Replacing the long-range repulsion in a C₁₂H₁₀ non-Kekulé diradical with one square and one hexagon by a short-range lower bound

The molecule is C₁₂H₁₀, with the SMILES [CH2]c1cc([CH2])cc(C2=CC=C2)c1. Its 12 carbons, numbered in that order, have one π orbital each, and the 13 bonds are 1–2–3–4–5, 6–7–8–9–10–11, 2–12, 4–6, 7–12 and 8–11. The Hamiltonian is H = −t Σ hᵢⱼ + U Σ nᵢ↑nᵢ↓ + Σ Vᵢⱼ(nᵢ − 1)(nⱼ − 1), where hᵢⱼ = Σσ (c†ᵢσ cⱼσ + h.c.) hops along a bond. Here t = 2.4 eV and U = 8 eV. The geometry is idealized as flat, with bonds of 1.4 Å, regular rings and radial bonds from the rings; 6–7–8–11 is trans. The last sum has each pair of atoms once. At r Å apart, Vᵢⱼ is the screened form U/(2√(1 + 0.6117r²)) rounded to 0.01 eV, which at the shortest distances gives 2.70 eV at 1.40 Å, 2.17 eV at 1.98 Å and 1.87 eV at 2.42 Å.

E₀ is the lowest energy of this finite Pariser–Parr–Pople model with 12 π electrons. How much of the repulsion can a short-range model keep, while staying below it as an operator?

Bounds are rounded outwards (lower ones down, upper ones up), and the uniform repulsion W is rounded down. Errors come from the printed numbers.

Up to one-body terms the repulsion is ½Σᵢⱼ Vᵢⱼnᵢnⱼ, with Vᵢᵢ = U. Some of its rows are:
atom 1: 8.00, 2.70, 1.87, 1.31, 1.02, 1.16, 1.31, 1.02, 0.81, 0.76, 0.92, 1.87
atom 2: 2.70, 8.00, 2.70, 1.87, 1.31, 1.66, 1.87, 1.31, 0.99, 0.89, 1.09, 2.70
atom 3: 1.87, 2.70, 8.00, 2.70, 1.87, 1.87, 1.66, 1.16, 0.94, 0.81, 0.94, 1.87
atom 6: 1.16, 1.66, 1.87, 2.70, 1.87, 8.00, 2.70, 1.87, 1.53, 1.15, 1.28, 1.87
atom 7: 1.31, 1.87, 1.66, 1.87, 1.31, 2.70, 8.00, 2.70, 1.77, 1.42, 1.77, 2.70
atom 8: 1.02, 1.31, 1.16, 1.31, 1.02, 1.87, 2.70, 8.00, 2.70, 2.17, 2.70, 1.87

Put xᵢ = nᵢ − 1, so that Σxᵢ = 0; all eigenvalues below are on such neutral vectors. If V − W is positive semidefinite on them, dropping ½x·(V − W)x can only lower the energy. This is Onsager's argument, and it leaves the repulsion W and a one-body potential. The simpler model's ground state, tried in the full H, also gives an upper bound. A uniform on-site W can be as large as V's least eigenvalue, 4.581 eV, whose charge pattern is (0.05, −0.28, 0.23, −0.28, 0.05, 0.31, −0.51, 0.43, −0.24, 0.17, −0.24, 0.31). With W = 4.58 eV, the dropped term's mean in H's numerical ground state is spread over V's eigenvectors as follows.

eigenvalue v | ⟨x²⟩ along it | ½(v − 4.58)⟨x²⟩
4.581 | 0.5395 | 0.0003
4.726 | 0.4775 | 0.035
4.879 | 0.4698 | 0.070
4.974 | 0.4226 | 0.083
5.558 | 0.2942 | 0.144
5.646 | 0.2633 | 0.140
5.926 | 0.2481 | 0.167
5.929 | 0.2516 | 0.170
7.533 | 0.1638 | 0.242
8.616 | 0.1151 | 0.232
11.674 | 0.0407 | 0.144

A small semidefinite program then chooses, for each of three ranges, a W that is positive semidefinite on neutral vectors and makes that mean nearly least, and V − W ⪰ 0 is checked exactly after rounding. The table has one entry of each symmetry class where some W isn't 0.

atom or pair | V | W on-site | W up to one bond | W up to two bonds
1 | 8.00 | 5.96 | 5.83 | 6.92
2 | 8.00 | 4.19 | 5.54 | 6.14
3 | 8.00 | 5.13 | 5.77 | 6.39
6 | 8.00 | 5.21 | 5.54 | 6.08
7 | 8.00 | 3.87 | 5.50 | 5.83
8 | 8.00 | 4.87 | 5.11 | 6.22
9 | 8.00 | 4.20 | 5.57 | 5.99
10 | 8.00 | 5.31 | 6.14 | 6.71
1–2 | 2.70 | 0 | 0.58 | 1.35
2–3 | 2.70 | 0 | 0.61 | 1.01
2–12 | 2.70 | 0 | 0.52 | 0.94
6–7 | 2.70 | 0 | 0.50 | 0.74
7–8 | 2.70 | 0 | 0.42 | 0.87
8–9 | 2.70 | 0 | 0.19 | 0.95
9–10 | 2.70 | 0 | 0.67 | 1.16
1–3 | 1.87 | 0 | 0 | 0.65
1–12 | 1.87 | 0 | 0 | 0.60
2–4 | 1.87 | 0 | 0 | 0.06
2–7 | 1.87 | 0 | 0 | 0.08
3–6 | 1.87 | 0 | 0 | 0.30
6–8 | 1.87 | 0 | 0 | 0.29
6–12 | 1.87 | 0 | 0 | 0.20
7–9 | 1.77 | 0 | 0 | 0.06
8–10 | 2.17 | 0 | 0 | 0.74
9–11 | 2.17 | 0 | 0 | 0.43

Each interacting model's energy is certified by Barta's inequality in Lieb's cone of spin-reflection-positive states, in about 12 s. The best determinant found, with Sᶻ = 1, gives −20.723 eV, which is 1.315 eV above the last row's upper bound. Errors are measured from that bound, as shares of this correlation energy.

W | largest eigenvalue of V − W | dropped term's mean in H's state | Σ⟨nᵢ↑nᵢ↓⟩ in the simpler model | E₀ ≥ | E₀ ≤ | lower bound's error
none (Hartree) | 11.67 | 8.953 | degenerate | −33.465 | – | 869%
uniform on-site | 7.09 | 1.427 | 1.79 | −23.572 | −21.922 | 117%
on-site | 6.94 | 1.152 | 1.76 | −23.273 | −21.948 | 94%
up to one bond | 5.06 | 0.478 | 1.69 | −22.535 | −22.018 | 38%
up to two bonds | 2.68 | 0.211 | 1.66 | −22.254 | −22.034 | 16%
all of V | 0.00 | 0.000 | 1.64 | −22.039 | −22.038 | –

Cutting V off in the fluctuations x, while keeping the one-body potential, isn't safe. Taking U alone or U and the bonds' Vᵢⱼ as W leaves least eigenvalues of −3.42 and −4.02 eV in V − W, and gives energies of about −18.305 and −21.754 eV, both above E₀.